Rotating before bounding: an Ising model with transverse fields on some sites on a tetrahedron

Each site has a spin ½ with Pauli matrices X, Y, Z, and a string is a product of these. Enclose the lowest eigenvalue E₀ of
  (a) H = −4Z₁Z₂ − 4Z₁Z₃ − 4Z₁Z₄ − 4Z₂Z₃ − 4Z₂Z₄ − 4Z₃Z₄ − 4X₁ − 3X₃
  (b) H = −Z₁Z₂ − Z₁Z₃ − Z₁Z₄ − Z₂Z₃ − Z₂Z₄ − Z₃Z₄ − 2X₂ − 4X₃ − 2X₄

Bounds, including intermediate ones, are rounded outwards (lower ones down, upper ones up). Percentages come from the rounded numbers as printed.

(a) A sum Σ aP of mutually anticommuting strings squares to Σ a², so it is at least −√(Σ a²). Splitting the terms into such groups,
  −4X₁ − 4Z₁Z₂ ≥ −√(16 + 16) = −4√2
  −3X₃ − 4Z₁Z₃ ≥ −√(9 + 16) = −5
  −4Z₂Z₃ − 4Z₁Z₄ − 4Z₂Z₄ − 4Z₃Z₄ ≥ −16 (term by term)
and E₀ ≥ −21 − 4√2 ≥ −26.6569.

A unitary U = exp(iθG/2) keeps the spectrum but changes this bound, so G and θ can be chosen to improve it. A string P that anticommutes with G becomes U†PU = cP + i·sPG, where c = cos θ and s = sin θ. G = Y₁Z₃ with c = 0.6, s = −0.8 sends
  −4Z₁Z₂ → −2.4Z₁Z₂ + 3.2X₁Z₂Z₃, −4Z₁Z₃ → −2.4Z₁Z₃ + 3.2X₁, −4Z₁Z₄ → −2.4Z₁Z₄ + 3.2X₁Z₃Z₄, −4X₁ → −2.4X₁ − 3.2Z₁Z₃, −3X₃ → −1.8X₃ + 2.4Y₁Y₃
and gives H′ = −2.4Z₁Z₂ + 3.2X₁Z₂Z₃ − 5.6Z₁Z₃ + 0.8X₁ − 2.4Z₁Z₄ + 3.2X₁Z₃Z₄ − 4Z₂Z₃ − 4Z₂Z₄ − 4Z₃Z₄ − 1.8X₃ + 2.4Y₁Y₃.
G = X₁Z₂Y₃ with c = 0.6, s = −0.8 sends
  −2.4Z₁Z₂ → −1.44Z₁Z₂ − 1.92Y₁Y₃, 3.2X₁Z₂Z₃ → 1.92X₁Z₂Z₃ − 2.56X₃, −2.4Z₁Z₄ → −1.44Z₁Z₄ − 1.92Y₁Z₂Y₃Z₄, 3.2X₁Z₃Z₄ → 1.92X₁Z₃Z₄ − 2.56Z₂X₃Z₄, −4Z₂Z₃ → −2.4Z₂Z₃ + 3.2X₁X₃, −4Z₃Z₄ → −2.4Z₃Z₄ + 3.2X₁Z₂X₃Z₄, −1.8X₃ → −1.08X₃ − 1.44X₁Z₂Z₃, 2.4Y₁Y₃ → 1.44Y₁Y₃ − 1.92Z₁Z₂
and gives H″ = −3.36Z₁Z₂ − 0.48Y₁Y₃ + 0.48X₁Z₂Z₃ − 3.64X₃ − 5.6Z₁Z₃ + 0.8X₁ − 1.44Z₁Z₄ − 1.92Y₁Z₂Y₃Z₄ + 1.92X₁Z₃Z₄ − 2.56Z₂X₃Z₄ − 2.4Z₂Z₃ + 3.2X₁X₃ − 4Z₂Z₄ − 2.4Z₃Z₄ + 3.2X₁Z₂X₃Z₄.

Grouping again,
  0.8X₁ − 0.48Y₁Y₃ − 1.44Z₁Z₄ ≥ −1.716
  −3.36Z₁Z₂ + 3.2X₁X₃ + 0.48X₁Z₂Z₃ ≥ −4.665
  −3.64X₃ − 5.6Z₁Z₃ + 1.92X₁Z₃Z₄ ≥ −6.95
  −2.4Z₂Z₃ − 2.56Z₂X₃Z₄ − 1.92Y₁Z₂Y₃Z₄ ≥ −4
  −4Z₂Z₄ ≥ −4
  3.2X₁Z₂X₃Z₄ − 2.4Z₃Z₄ ≥ −4
so E₀ ≥ −25.331.

For an upper bound, use the original H and take these blocks side by side (unnormalized, with Z = 1 on ↑):
  6|↑↑⟩ + |↓↑⟩ on sites 1 and 2, with ⟨X₁⟩ = 12/37, ⟨Z₁⟩ = ⟨Z₁Z₂⟩ = 35/37, ⟨Z₂⟩ = 1
  7|↑↑⟩ + |↓↑⟩ on sites 3 and 4, with ⟨X₃⟩ = 7/25, ⟨Z₃⟩ = ⟨Z₃Z₄⟩ = 24/25, ⟨Z₄⟩ = 1
A term's mean is the product of its parts' means in the blocks. This gives ⟨H⟩ = −4·(35/37) − 4·(35/37)·(24/25) − 4·(35/37) − 4·(24/25) − 4 − 4·(24/25) − 4·(12/37) − 3·(7/25) ≤ −25.0172.

Hence −25.331 ≤ E₀ ≤ −25.0172, a gap of 1.3% of the trial energy's depth below the spectrum's mean (at 0). Numerically (uncertified) E₀ ≈ −25.0276, so the lower bound has 97% of the slack.

(b) Grouping the terms,
  −2X₂ − Z₁Z₂ ≥ −√(4 + 1) = −√5
  −4X₃ − Z₁Z₃ ≥ −√(16 + 1) = −√17
  −2X₄ − Z₁Z₄ ≥ −√(4 + 1) = −√5
  −Z₂Z₃ − Z₂Z₄ − Z₃Z₄ ≥ −3 (term by term)
and E₀ ≥ −3 − 2√5 − √17 ≥ −11.5953.

G = Z₂Y₃ with c = 0.96, s = 0.28 sends
  −Z₁Z₃ → −0.96Z₁Z₃ − 0.28Z₁Z₂X₃, −Z₂Z₃ → −0.96Z₂Z₃ − 0.28X₃, −Z₃Z₄ → −0.96Z₃Z₄ − 0.28Z₂X₃Z₄, −2X₂ → −1.92X₂ − 0.56Y₂Y₃, −4X₃ → −3.84X₃ + 1.12Z₂Z₃
and gives H′ = −Z₁Z₂ − 0.96Z₁Z₃ − 0.28Z₁Z₂X₃ − Z₁Z₄ + 0.16Z₂Z₃ − 4.12X₃ − Z₂Z₄ − 0.96Z₃Z₄ − 0.28Z₂X₃Z₄ − 1.92X₂ − 0.56Y₂Y₃ − 2X₄.
G = Z₁Y₄ with c = 0.96, s = 0.28 sends
  −Z₁Z₄ → −0.96Z₁Z₄ − 0.28X₄, −Z₂Z₄ → −0.96Z₂Z₄ − 0.28Z₁Z₂X₄, −0.96Z₃Z₄ → −0.9216Z₃Z₄ − 0.2688Z₁Z₃X₄, −0.28Z₂X₃Z₄ → −0.2688Z₂X₃Z₄ − 0.0784Z₁Z₂X₃X₄, −2X₄ → −1.92X₄ + 0.56Z₁Z₄
and gives H″ = −Z₁Z₂ − 0.96Z₁Z₃ − 0.28Z₁Z₂X₃ − 0.4Z₁Z₄ − 2.2X₄ + 0.16Z₂Z₃ − 4.12X₃ − 0.96Z₂Z₄ − 0.28Z₁Z₂X₄ − 0.9216Z₃Z₄ − 0.2688Z₁Z₃X₄ − 0.2688Z₂X₃Z₄ − 0.0784Z₁Z₂X₃X₄ − 1.92X₂ − 0.56Y₂Y₃.

Grouping again,
  −1.92X₂ − Z₁Z₂ ≥ −2.165
  −4.12X₃ − 0.96Z₁Z₃ − 0.56Y₂Y₃ ≥ −4.268
  −0.28Z₁Z₂X₃ + 0.16Z₂Z₃ ≥ −0.323
  −2.2X₄ − 0.96Z₂Z₄ ≥ −2.401
  −0.28Z₁Z₂X₄ − 0.2688Z₂X₃Z₄ − 0.9216Z₃Z₄ ≥ −1
  −0.0784Z₁Z₂X₃X₄ − 0.2688Z₁Z₃X₄ − 0.4Z₁Z₄ ≥ −0.489
so E₀ ≥ −10.646.

For an upper bound, use the original H and take these blocks side by side:
  |↓↑↑⟩ + 2|↓↑↓⟩ + 2|↓↓↑⟩ + 5|↓↓↓⟩ on sites 1, 2 and 4, with ⟨Z₁⟩ = −1, ⟨X₂⟩ = ⟨X₄⟩ = ⟨Z₁Z₂⟩ = ⟨Z₁Z₄⟩ = 12/17, ⟨Z₂⟩ = ⟨Z₄⟩ = −12/17, ⟨Z₂Z₄⟩ = 9/17
  3|↑⟩ + 5|↓⟩ on site 3, with ⟨X₃⟩ = 15/17, ⟨Z₃⟩ = −8/17
This gives ⟨H⟩ = −12/17 − (−1)·(−8/17) − 12/17 − (−12/17)·(−8/17) − 9/17 − (−8/17)·(−12/17) − 2·(12/17) − 4·(15/17) − 2·(12/17) = −2725/289 ≤ −9.4290.

Hence −10.646 ≤ E₀ ≤ −9.4290, a gap of 13% of the trial energy's depth below the spectrum's mean (at 0). Numerically E₀ ≈ −9.5061, so the lower bound has 94% of the slack.